Quenched free energy of a disordered Ising spin-glass chain in a field

Ising spins ± sit on an infinite chain. A step adds a spin, with weight x if it equals the last one or y if not, times u if it is +. Steps are independently of type A with (x, y) = (4, 1) or B with (x, y) = (1, 4), with probabilities 3/4 and 1/4, and u = 2 throughout. Bound γ = lim ⟨ln Z⟩/N = −βf per step.

Bounds are rounded outwards (lower ones down, upper ones up), and the gaps between them come from the printed numbers.

The state is the last spin, + or −. From the old state (row) to the new (column), the transfer matrices are A = [8 1; 2 4] and B = [2 4; 8 1].

By Jensen, averaging Z itself bounds γ from above: (3/4)A + (1/4)B = [26 7; 14 13]/4 has the characteristic polynomial 4λ² − 39λ + 60 and top eigenvalue (39 + √561)/8 ≈ 7.8357, so γ ≤ 2.0587. Multiplying each type's matrix by some c > 0 only adds ⟨ln c⟩ to γ, but can improve this annealed bound (Morita). Annealing shifts the types' frequencies to 0.793 and 0.207, and c = (4, 5) counters that. It gives [106 32; 64 53]/4, with eigenvalue (159 + √11001)/8 ≈ 32.9857, and subtracting (3/4) ln 4 + (1/4) ln 5 leaves γ ≤ 2.0540. Such weights on runs of 2, 3 and 4 steps give 2.05301, 2.052753 and 2.052686. From below, ln Z is convex in the entries' logarithms, so each entry may be replaced by its geometric mean: [5.6569 1.4142; 2.8284 2.8284] has eigenvalue 6.6921, and γ ≥ 1.9009.

End the product of matrices with the column e = (1, 1), which doesn't change γ. A step M after the k steps W multiplies Z by a weighted mean of the ratios of WMe's components to We's, whatever came earlier. So the mean logarithms of the least and greatest ratio bound γ.
k = 0: Ae = (9, 6): 6 to 9; Be = (6, 9): 6 to 9. So ln 6 ≤ γ ≤ ln 9, or 1.791 ≤ γ ≤ 2.198.
k = 1: AAe = (78, 42): 7 to 26/3; ABe = (57, 48): 19/3 to 8; BAe = (42, 78): 7 to 26/3; BBe = (48, 57): 19/3 to 8. So (3/4) ln 7 + (1/4) ln(19/3) ≤ γ ≤ (3/4) ln(26/3) + (1/4) ln 8, or 1.920 ≤ γ ≤ 2.140.
k = 2: AAAe = (666, 324): 54/7 to 111/13; AABe = (504, 306): 84/13 to 51/7; ABAe = (414, 396): 138/19 to 33/4; ABBe = (441, 324): 27/4 to 147/19; BAAe = (324, 666): 54/7 to 111/13; BABe = (306, 504): 84/13 to 51/7; BBAe = (396, 414): 138/19 to 33/4; BBBe = (324, 441): 27/4 to 147/19. So 1.990 ≤ γ ≤ 2.103.
k = 3: AAAAe = (5652, 2628): 73/9 to 314/37; AAABe = (4338, 2232): 241/37 to 62/9; AABAe = (3708, 2412): 103/14 to 134/17; AABBe = (3852, 2178): 121/17 to 107/14; ABAAe = (3258, 3312): 181/23 to 92/11; ABABe = (2952, 2628): 73/11 to 164/23; ABBAe = (3582, 2448): 68/9 to 398/49; ABBBe = (3033, 2412): 337/49 to 67/9; BAAAe = (2628, 5652): 73/9 to 314/37; BAABe = (2232, 4338): 241/37 to 62/9; BABAe = (2412, 3708): 103/14 to 134/17; BABBe = (2178, 3852): 121/17 to 107/14; BBAAe = (3312, 3258): 181/23 to 92/11; BBABe = (2628, 2952): 73/11 to 164/23; BBBAe = (2448, 3582): 68/9 to 398/49; BBBBe = (2412, 3033): 337/49 to 67/9. So 2.022 ≤ γ ≤ 2.080.

Gaps are relative to the plain annealed bound's excess over the last row's midpoint, 0.0060.
k | sequences | γ ≥ | γ ≤ | gap | time
3 | 16 | 2.022 | 2.080 | 967% | <0.01 s
4 | 32 | 2.038 | 2.067 | 483% | <0.01 s
5 | 64 | 2.045 | 2.060 | 250% | <0.01 s
6 | 128 | 2.0490 | 2.0564 | 123% | <0.01 s
7 | 256 | 2.0508 | 2.0545 | 62% | <0.01 s
8 | 512 | 2.0517 | 2.0536 | 32% | <0.01 s
10 | 2,048 | 2.05242 | 2.05290 | 8.0% | 0.01 s
12 | 8,192 | 2.05260 | 2.05273 | 2.2% | 0.06 s
14 | 32,768 | 2.052646 | 2.052678 | 0.53% | 0.2 s
16 | 131,072 | 2.0526580 | 2.0526659 | 0.13% | 0.7 s
18 | 524,288 | 2.0526609 | 2.0526630 | 0.035% | 3 s

The periodic chain AABA = [2376 1332; 1764 648] grows at 2.0233 per step, below γ. Long pure stretches, with eigenvalues 6 + √6 and (3 + √129)/2, give 2.0934, above γ.